Bounds from concavity in the periodic Anderson model on the honeycomb lattice at n = 5/3

Spin-½ electrons move on an infinite two-dimensional lattice with sites A and B in each cell. Each site i also has a second orbital, labelled i′. Each cell's bonds, with the far end's cell offset in brackets, are A–B, B–A(1,0), B–A(0,1). Each site has three bonds.

  H = −Σ_bonds t T_ij + Σ_sites [U₂ d_i′ + ε′ n_i′ − v T_ii′],

with T_ij = Σ_σ (c†_iσ c_jσ + h.c.), n_i = n_i↑ + n_i↓ and d_i = n_i↑ n_i↓. Here t = 1, U₂ = 6, ε′ = −3 and v = 1.5. There are n = 5/3 electrons per site, or 10/3 per cell, and e is the ground-state energy per site. What do energy bounds at other values of v prove about w = ⟨∂H/∂v⟩ per site, in any ground state at v = 1.5?

Bounds on e and w are rounded outwards (lower ones down, upper ones up), and a tiny safety margin can shift even round values. Gaps come from the printed numbers.

Here w = −⟨T_ii′⟩, averaged over equivalent terms. The ground state at v = 1.5 is a trial state at any other v, so e(v) ≤ e(1.5) + (v − 1.5)w. A lower bound at a larger v therefore limits w from below, and one at a smaller v from above.

Lower bounds come from Anderson's argument. In a symmetry-averaged state equivalent terms have equal means, so one cell of H − μ Σ (n_i + n_i′) has the same mean as any cluster operator h with the same total coefficient for each type of term. That mean is at least the lowest level of h over all particle numbers. All sites are equivalent. The coefficients are optimized on the sites A00 B00, and then on A00 B00 A01 A10, there with T_ij and S_i·S_j allowed on further pairs (S_i the spin at i), in 12 s a point. Sites are named by position, so B10 is site B of cell (1,0). Upper bounds are from mean-field states or strips in matrix-product states of bond dimension up to 64. The gap between the two is given relative to the energy that the upper bound gains over uncorrelated sites, filled at random so as to minimize just the on-site terms.

At v = 1.5, with sites numbered from 1 as listed, the coefficients on two sites, at μ = −1.45, round to
  h = −3(T_11′ + T_22′)/2 − 3 T_12 + 12(d_1′ + d_2′)/2 − 3.1(n_1′ + n_2′)/2 + 2.9(n_1 + n_2)/2.
With 0, 1, 2, … electrons the lowest levels are about 0.00, −3.05, −5.85, −7.175, −7.171, −4.27, −0.05, 5.65, 11.60. The proved minimum gives e ≥ [−7.1746 − 1.45 × 10/3]/2 ≥ −6.004.

At v = 3, the coefficients on two sites, at μ = −1.84, round to
  h = −6(T_11′ + T_22′)/2 − 3 T_12 + 12(d_1′ + d_2′)/2 − 2.32(n_1′ + n_2′)/2 + 3.68(n_1 + n_2)/2.
The levels are about 0.00, −4.16, −7.96, −9.545, −9.545, −5.86, −0.60, 6.88, 14.72. The proved minimum gives e ≥ [−9.5448 − 1.84 × 10/3]/2 ≥ −7.840.

The table's other lower bounds, including all those on 4 sites, come from separate certificates that are not shown. Unless stated otherwise, what follows uses the better lower bound in each row.
v | lower bound, 2 sites | lower bound, 4 sites | upper bound | uncorrelated sites | gap
0 | −5.001 | −4.634 | – | – | –
0.375 | −5.177 | −4.667 | – | – | –
0.75 | −5.400 | −4.779 | −4.460 | −3.473 | 32%
1.125 | −5.674 | −4.996 | – | – | –
1.5 | −6.004 | −5.327 | −5.048 | −4.443 | 46%
2.25 | −6.837 | −6.261 | – | – | –
3 | −7.840 | −7.359 | −7.195 | −6.741 | 36%
4.5 | −10.074 | −9.724 | – | – | –
6 | −12.434 | −12.161 | – | – | –

The chords from v = 1.5 are:
  to 0: w ≤ (−5.048 + 4.634)/1.5 ≤ −0.276
  to 0.375: w ≤ (−5.048 + 4.667)/1.125 ≤ −0.338
  to 0.75: w ≤ (−5.048 + 4.779)/0.75 ≤ −0.358
  to 1.125: w ≤ (−5.048 + 4.996)/0.375 ≤ −0.138
  to 2.25: w ≥ (−6.261 + 5.048)/0.75 ≥ −1.618
  to 3: w ≥ (−7.359 + 5.048)/1.5 ≥ −1.541
  to 4.5: w ≥ (−9.724 + 5.048)/3 ≥ −1.559
  to 6: w ≥ (−12.161 + 5.048)/4.5 ≥ −1.581
So −1.541 ≤ w ≤ −0.358, from v = 3 and 0.75. The trial state has −1.221 (uncertified). With two sites the range is −1.642 to −0.031. The short chord to 2.25 is not the best, and over so small a step the gap 0.279 amounts to 0.37 in w.

At v = 0.75 the best chords go to 1.5 and 0: w ≥ (−5.327 + 4.460)/0.75 ≥ −1.156 and w ≤ (−4.460 + 4.634)/0.75 ≤ 0.232, against −0.434 in the trial state.
At v = 3 the best chords go to 6 and 1.5: w ≥ (−12.161 + 7.195)/3 ≥ −1.656 and w ≤ (−7.195 + 5.327)/1.5 ≤ −1.245, against −1.545 in the trial state.
Thus w falls by at least 0.089 from v = 0.75 to 3. Concavity also fills in the table: e(1.875) is at least the average of −5.327 and −6.261, so at least −5.794, and at most −5.048 + 0.375 × (−0.358) ≤ −5.182.